Choosing moments to bound the energy of a seven-site cluster with 12 bonds in the Hubbard model

The seven sites have one orbital each, and the 12 bonds are 1–2–3–4–5, 1–3, 1–4, 1–6, 2–4, 2–7, 3–5, 4–6 and 4–7. The Hamiltonian is H = −Σ tᵢⱼhᵢⱼ + U Σ nᵢ↑nᵢ↓, where hᵢⱼ = Σσ (c†ᵢσ cⱼσ + h.c.) hops along a bond. The hopping tᵢⱼ is 0.5 on 1–4, 2–4 and 3–4, and 1 on the other bonds, with U = 8.

E₀ is the lowest energy of this finite lattice model with four electrons. Which of 10 families of constraints raise a lower bound on it most cheaply?

Bounds are rounded outwards (lower ones down, upper ones up). Unless stated otherwise, gaps and percentages come from the printed numbers.

The one-electron levels are −3.193, −0.618 (twice), −0.542, 1.618 (twice) and 1.735, so four free electrons leave an open shell, with two in the two orbitals at −0.618, at a total of −7.62. With the interaction, the best determinant found, with Sᶻ = 1, gives E₀ ≤ −5.24182, and a Lanczos vector of spin 1 over 441 determinants gives E₀ ≤ −6.13711. Their difference, 0.89529, serves as the correlation energy.

A ground state makes the matrix ⟨A†B⟩ positive semidefinite for A, B in any list of operators, and has ⟨A†(Σnᵢ − 4)⟩ = 0, so the least ⟨H⟩ under these conditions is a lower bound. The first list has 1, cᵢσ, nᵢ, nᵢ↑nᵢ↓, cᵢ↑cᵢ↓, the spins Sᵢ and their adjoints. Averaging over spin rotations and the six permutations of the sites that preserve H leaves 46 unknown moments, and the bound is −7.62266, which up to rounding is no better than dropping the interaction. No state has the optimal moments found. They make site 4 empty, single and double with probabilities p₀ = 0.570, p₁ = 0.430 and p₂ = 0.000, for which Cauchy–Schwarz limits √(⟨h₁₄⟩² + ⟨h₂₄⟩² + ⟨h₃₄⟩² + ⟨h₄₅⟩² + ⟨h₄₆⟩² + ⟨h₄₇⟩²) to √(8p₁)(√p₀ + √p₂) = 1.40, yet they have √(0.795² + 0.795² + 0.795² + 0.518² + 0.518² + 0.518²) = 1.64.

At site 1 the equations of motion are
  [c₁↑, H] = −c₂↑ − c₃↑ − 0.5c₄↑ − c₆↑ + 8n₁↓c₁↑,
  [n₁↓c₁↑, H] = 8n₁↓c₁↑ − (n₁↓c₂↑ − S⁻₁c₂↓ + c†₂↓c₁↑c₁↓) − (n₁↓c₃↑ − S⁻₁c₃↓ + c†₃↓c₁↑c₁↓) − 0.5(n₁↓c₄↑ − S⁻₁c₄↓ + c†₄↓c₁↑c₁↓) − (n₁↓c₆↑ − S⁻₁c₆↓ + c†₆↓c₁↑c₁↓).
They suggest some of these 10 candidates, each taken together with adjoints, spin-rotated images and i ↔ j:
- Hubbard operators: nᵢ↓cᵢ↑ on the 7 sites
- bond hops: c†ᵢσ cⱼσ′ on the 12 bonds
- spin-dressed electrons: Sᶻᵢcⱼ↑ + S⁻ᵢcⱼ↓ on the 12 bonds
- charge-dressed electrons: nᵢcⱼ↑ on the 12 bonds
- pair-dressed holes: c†ⱼ↓cᵢ↑cᵢ↓ on the 12 bonds
- electron triples: cᵢ↑cᵢ↓cⱼ↑ on the 12 bonds
- spin-dressed Hubbard operators: Sᶻᵢ(nⱼ↓ − ½)cⱼ↑ + S⁻ᵢ(nⱼ↑ − ½)cⱼ↓ on the 12 bonds
- distant spin dressings: Sᶻᵢcₖ↑ + S⁻ᵢcₖ↓ on the 9 pairs i, k two bonds apart
- distant charge dressings: nᵢcₖ↑ on the 9 pairs i, k two bonds apart
- three-site operators: the spin-½ parts of c†cc, one factor per site, on the 22 connected triples

Each round tries every candidate left. The table gives the share of the remaining gap that it closes, and in brackets the moments that it adds. Of those that close at least 2% and a third of the round's largest share, the best per added moment is kept. A row ends when its family is kept. We stop after six rounds. Figures for sets whose bounds aren't printed use unrounded values.

candidate | round 1 | round 2 | round 3 | round 4 | round 5 | round 6
Hubbard operators | 46% (16)
bond hops | 15% (80) | 23% (73) | 10% (64) | 3% (44) | 4% (30) | 0% (0)
spin-dressed electrons | 0% (82) | 61% (84) | 66% (124)
charge-dressed electrons | 1% (77) | 28% (79) | 30% (130) | 24% (132)
pair-dressed holes | 25% (72) | 10% (88) | 7% (129) | 12% (140) | 22% (171) | 64% (56)
electron triples | 0% (82) | 0% (74) | 0.1% (74) | 1% (65) | 1% (56) | 8% (6)
spin-dressed Hubbard operators | 0% (92) | 35% (84) | 34% (145) | 28% (169) | 27% (220) | 29% (476)
distant spin dressings | 0% (46) | 38% (52)
distant charge dressings | 0% (45) | 12% (51) | 18% (68) | 13% (100) | 27% (56) | 55% (69)
three-site operators | 0% (622) | 34% (724) | 35% (853) | 64% (828) | 91% (743)

round | added | moments | largest block | seconds for the kept set | E₀ ≥ | gap/correlation energy
1 | Hubbard operators | 62 | 10 | 0.02 | −6.94355 | 90%
2 | distant spin dressings | 114 | 19 | 0.09 | −6.63859 | 56%
3 | spin-dressed electrons | 238 | 34 | 0.1 | −6.30661 | 19%
4 | charge-dressed electrons | 370 | 48 | 0.6 | −6.26661 | 14%
5 | three-site operators | 1113 | 117 | 12 | −6.14852 | 1.3%
6 | pair-dressed holes | 1169 | 132 | 15 | −6.14126 | 0.46%

The spin-dressed electrons work together with the Hubbard operators: they raise the bound by under 0.001 in round 1, but by 0.495 in round 2. Once the three-site operators are in, the gain from distant charge dressings falls from 0.035 to 0.006. Leaving one family out of the final set multiplies its gap by 22 (Hubbard operators), 4.1 (distant spin dressings), 17 (spin-dressed electrons), 8.6 (charge-dressed electrons), 25 (three-site operators) and 2.7 (pair-dressed holes).

Here are some uncertified moments of the optima found, beside the symmetry-averaged trial state's. Spin correlations are left out where the energy needn't fix them yet.

moment | round 1 | round 2 | round 6 | trial state
⟨n₁⟩ | 0.539 | 0.530 | 0.501 | 0.499
⟨n₄⟩ | 0.438 | 0.474 | 0.469 | 0.469
⟨n₅⟩ | 0.649 | 0.645 | 0.676 | 0.678
⟨n₁↑n₁↓⟩ | 0.009 | 0.008 | 0.014 | 0.014
⟨n₄↑n₄↓⟩ | 0.009 | 0.010 | 0.012 | 0.012
⟨n₅↑n₅↓⟩ | 0.005 | 0.004 | 0.008 | 0.008
⟨h₁₂⟩ | 0.561 | 0.540 | 0.557 | 0.555
⟨h₁₄⟩ | 0.664 | 0.590 | 0.705 | 0.712
⟨h₁₆⟩ | 1.011 | 0.950 | 0.865 | 0.869
⟨h₄₅⟩ | 0.544 | 0.544 | 0.480 | 0.477
⟨S₁·S₂⟩ | – | – | −0.026 | −0.026
⟨S₁·S₄⟩ | – | – | −0.097 | −0.098
⟨S₁·S₆⟩ | – | – | −0.104 | −0.106
⟨S₄·S₅⟩ | – | – | −0.024 | −0.024

With the multipliers checked in interval arithmetic, the families kept give −6.14126 ≤ E₀ ≤ −6.13711. For other values of U, here is the bracket with the first list and Hubbard operators, and the share of it that one more family closes.

U | −8 | −2 | 1 | 2 | 4 | 16
E₀ ≤ | −18.561 | −9.637 | −7.279 | −7.001 | −6.595 | −5.758
E₀ ≥ | −19.164 | −10.102 | −7.496 | −7.386 | −7.202 | −6.686
bond hops | 3% | 30% | 37% | 33% | 29% | 18%
spin-dressed electrons | 12% | 25% | 73% | 70% | 66% | 57%
charge-dressed electrons | 43% | 35% | 35% | 32% | 29% | 28%
pair-dressed holes | 21% | 23% | 20% | 16% | 13% | 8%
electron triples | 0% | 0% | 0% | 0% | 0% | 0%
spin-dressed Hubbard operators | 7% | 6% | 28% | 27% | 29% | 40%
distant spin dressings | 4% | 22% | 59% | 55% | 48% | 26%
distant charge dressings | 11% | 32% | 16% | 16% | 15% | 8%
three-site operators | 17% | 27% | 43% | 40% | 37% | 30%